Bose–Hubbard model on the Shastry–Sutherland lattice at fixed chemical potential: moment bootstrap

Each site of the infinite Shastry–Sutherland lattice (a square lattice with orthogonal diagonals in every second square) holds any number of bosons, n = b†b. A site has 4 square bonds and 1 diagonal bond.
H = −Σ_square (b_i†b_j + h.c.) − ¼ Σ_diagonal (b_i†b_j + h.c.) + 10 Σ n_i(n_i − 1) − 4 Σ n_i.
Bound e, the lowest energy per site over all particle numbers.

Bounds and proved ranges are rounded outwards (lower ends down, upper ends up). Gaps come from the rounded bounds.

For a first lower bound, dropping (b_i − b_j)†(b_i − b_j) ≥ 0 from every bond leaves 10n(n − 1) − (33/4)n on each site. For n = 0, 1, 2, … this convex function starts 0, −33/4, 7/2, 141/4, so e ≥ −33/4.

Trial states give the upper bounds −4.324 from a mean-field product with ⟨n⟩ = 0.88 and |⟨b⟩| = 0.59; −4.414 from a product of clusters of 4 sites.

The bootstrap works with the moments of a large periodic lattice's ground state, which stays a ground state when averaged over the space group, complex conjugation and the global phase. Let 1 be a neighbour of site 0 across a square bond and 2 be a neighbour across a diagonal bond, and average over the choices. Then
e = −4⟨n⟩ + 10⟨b†²b²⟩ − 4⟨b₀†b₁⟩ − ¼⟨b₀†b₂⟩.
Minimizing this under constraints that the ground state obeys gives a lower bound. For any operators O, the matrix ⟨O†O′⟩ is positive (positivity), and ⟨[H, O]⟩ = 0 (stationarity). As no O can lower the energy, the matrix G(O, O′) = ½⟨O†[H, O′] + O′†[H, O]⟩ is positive too (stability). For example,
G(b, b) = 4⟨n⟩ − 20⟨b†²b²⟩ + 4⟨b₀†b₁⟩ + ¼⟨b₀†b₂⟩
G(b†, b†) = −4 + 36⟨n⟩ + 20⟨b†²b²⟩ − 4⟨b₀†b₁⟩ − ¼⟨b₀†b₂⟩
G(n, n) = 4⟨b₀†b₁⟩ + ¼⟨b₀†b₂⟩
G(b², b²) = −12⟨b†²b²⟩ − 40⟨b†³b³⟩ + 8⟨b₀†²b₀b₁⟩ + ½⟨b₀†²b₀b₂⟩
G(b†b², b†b²) = −16⟨b†²b²⟩ − 56⟨b†³b³⟩ − 20⟨b†⁴b⁴⟩ + 8⟨b₀†²b₀b₁⟩ + ½⟨b₀†²b₀b₂⟩ + 4⟨b₀†³b₀²b₁⟩ + ¼⟨b₀†³b₀²b₂⟩
G(b†², b†²) = 24 + 288⟨n⟩ + 252⟨b†²b²⟩ + 40⟨b†³b³⟩ − 16⟨b₀†b₁⟩ − ⟨b₀†b₂⟩ − 8⟨b₀†²b₀b₁⟩ − ½⟨b₀†²b₀b₂⟩
G(b, b†b²) = −16⟨b†²b²⟩ − 20⟨b†³b³⟩ + 4⟨b₀†²b₀b₁⟩ + ¼⟨b₀†²b₀b₂⟩

The first rung is positivity for the operators 1, b₀², b₀³, and b, b† and n on site 0 and its 5 neighbours. Later rungs add stationarity and stability, which grow with the moments in use, and these groups of operators with their adjoints (not counting any that the first rung has):
hops (10 operators): b_i†b_j, n_j on bonds at site 0
far (22 operators): b within two steps
cubics (52 operators): b_i, n_i b_i, n_i b_j, b_i†b_j² on the hops' bonds
pairs (21 operators): b_i², b_i b_j there
quartics (31 operators): b_i†²b_i², b_i†²b_i b_j, n_i n_j there
integers: ⟨O†(n₀ − m)(n₀ − m − 1)O′⟩ is positive, for m = 0…3 and O of degree 2 or less
Each dual certificate is checked in interval arithmetic. Its residual is controlled by a priori bounds ⟨b†ᵏbᵏ⟩ ≤ 1.5, 0.59, 0.23, 0.13, … for k = 1, 2, …, which follow from G(bᵏ, bᵏ) ≥ 0.

Each row keeps the earlier constraints. Where there was a choice, the first column shows the gap that each candidate would leave, and the best was taken. Gaps to −4.414 are relative to the size of the best trial state's hopping energy, which is 1.50.
gap if added | added | moments | largest matrix | e ≥ | gap | seconds (other candidates excluded)
– | first rung | 15 | 7 | −8.251 | 256% | 0.03
– | stationarity and stability | 30 | 7 | −8.251 | 256% | 0.03
hops 95%, far 256%, cubics 38%, pairs 255%, quartics 249%, integers 255%* | cubics | 167 | 32 | −4.986 | 38% | 0.1
hops 35%, far 33%, pairs 34%, quartics 36%, integers 30% | integers | 287 | 32 | −4.868 | 30% | 0.2
hops 30%, far 24%, pairs 30%, quartics 29% | far | 411 | 43 | −4.767 | 24% | 0.6
hops 23%, pairs 23%, quartics 23% | quartics | 511 | 43 | −4.757 | 23% | 0.7
hops 21%, pairs 22% | hops | 1782 | 48 | −4.730 | 21% | 9
– | pairs | 1782 | 48 | −4.727 | 21% | 10
The last rung has 205 stationarity equations. Its gap is 53% without stability, 29% without cubics, 26% without far, 23%* without quartics, 22% without hops, 22% without integers and still 21% without stationarity or without pairs. An asterisk means that the solver stalled short of the optimum, and the entry is the best that was certified with those constraints or some of them.

Some optimal moments of the first and last rungs follow. They are uncertified, and quantities at an optimum use their unrounded values. Extremizing a moment on the last rung, with the energy held below the best trial state's, proves a range for it. A dash marks a first-rung moment that isn't in e, or a range that wasn't calculated.
moment | first rung | last rung | proved range
⟨n⟩ | 1.00 | 0.92 | 0.79 to 1.02
⟨b†²b²⟩ | 0.000 | 0.076 | 0.029 to 0.105
⟨b₀†b₁⟩ | 1.00 | 0.43 | 0.18 to 0.48
⟨b₀†b₂⟩ | 1.000 | 0.381 | –
⟨n₀n₁⟩ | – | 0.823 | –
⟨b†³b³⟩ | – | 0.002 | –
At the last optimum, G(b, b†b²)² ≤ G(b, b) G(b†b², b†b²) reads 0.481² ≤ 3.97 × 0.259. The bounds leave open whether the density is exactly 1. Maximizing e under the same constraints, with no trial state, gives e ≤ −3.954. In all, −4.727 ≤ e ≤ −4.414. Fitted to the last rung's moments, the operator A ≈ b₀ + 5.7n₀b₀ − 0.59 Σ_square b_j − 0.3 Σ_diagonal b_j + 0.013n₀ Σ_square b_j + 0.13n₀ Σ_diagonal b_j − 0.3 Σ_square n_j b_j − 0.19 Σ_diagonal n_j b_j has ⟨A†A⟩ = 0.0069 before rounding, against 0.92 for its first term alone, so its square is a nearly tight constraint.

With stationarity, stability, cubics, integers and far added, at other chemical potentials:
coefficient of Σ n | e ≥ | trial state's e | ⟨n⟩
1 | −1.03 | −0.83 | 0.36 to 0.67
−9 | −9.76 | −9.38 | 0.95 to 1.13
−14 | −15.61 | −14.77 | 1.04 to 1.47